Sums of squares for a spin-½ chain with XX, XZ and ZX terms

Each site n ∈ ℤ has a spin ½, with Pauli matrices Xₙ, Yₙ, Zₙ, and

H = Σₙ [XₙXₙ₊₁ + XₙZₙ₊₁ + ZₙXₙ₊₁].

Bound the ground-state energy per site, e, by writing H as a constant plus squares.

Bounds are rounded outwards (lower ones down, upper ones up), but values after ≈ are rounded to the nearest. Gaps come from the printed numbers.

Term by term, e ≥ −3. Anticommuting terms do better, with a term shared among its translates where that helps: (0.5X₁Z₂ + 0.5X₂Z₃)² = 0.5 and (X₁X₂ + 0.5Z₁X₂ + 0.5Z₂X₃)² = 1.5, so e ≥ −√0.5 − √1.5 ≥ −1.932.

A square A†A has a nonnegative mean, and a Pauli string's lies in [−1, 1]. Write ≃ for equality once summed over translates.
A = 7 + 4X₁Z₂ + 4X₂X₃ + 4X₂Z₃ has A†A = 97 + 56X₁Z₂ + 56X₂X₃ + 56X₂Z₃ ≃ 97 + 56X₁X₂ + 112X₁Z₂.
B = 7 + 4X₁X₂ + 4Z₁X₂ + 4Z₂X₃ has B†B = 97 + 56X₁X₂ + 56Z₁X₂ + 56Z₂X₃ ≃ 97 + 56X₁X₂ + 112Z₁X₂.
The summand of H is then ≃ (1/112) A†A + (1/112) B†B − 97/56, so e ≥ −97/56 ≈ −1.7321.

Matrix-product states of bond dimension χ give e ≤ −1.6770 (χ = 2) and −1.6776 (χ = 4 to 32). From its unrounded means, the best has ⟨A†A⟩ = 3.054 and ⟨B†B⟩ = 3.054. With their weights these contribute 0.0273 + 0.0273 = 0.0546, which up to rounding is its excess over −97/56. The best product state found has −1.6180, which puts the correlation energy at about 0.0596. Gaps to −1.6776 below are fractions of that.

A semidefinite program finds the best squares built from all strings, of limited length, in a window of sites, with leftover terms of H bounded by their size:

most factors | most sites spanned | window | strings | e ≥ | gap | time
1 | 1 | 4 | 13 | −2.237 | 939% | 0.02 s
1 | 1 | 12 | 37 | −2.237 | 939% | 0.03 s
2 | 2 | 4 | 40 | −1.7321 | 91% | 0.02 s
2 | 2 | 10 | 112 | −1.699 | 36% | 0.1 s
2 | 3 | 6 | 100 | −1.698 | 34% | 0.1 s
3 | 3 | 4 | 112 | −1.7321 | 91% | 0.07 s
3 | 3 | 6 | 208 | −1.689 | 19% | 0.6 s
2 | 3 | 10 | 184 | −1.694 | 28% | 0.9 s
3 | 3 | 8 | 304 | −1.6802 | 4.4% | 5 s
3 | 4 | 6 | 397 | −1.689 | 19% | 3 s

So −1.6802 ≤ e ≤ −1.6776. The lower bound comes from the row (3, 3, 8), by a separate certificate that is not printed.

uncertified mean | best row's optimum | trial state
XₙXₙ₊₁ | −0.635 | −0.643
XₙZₙ₊₁ | −0.523 | −0.517
ZₙXₙ₊₁ | −0.523 | −0.517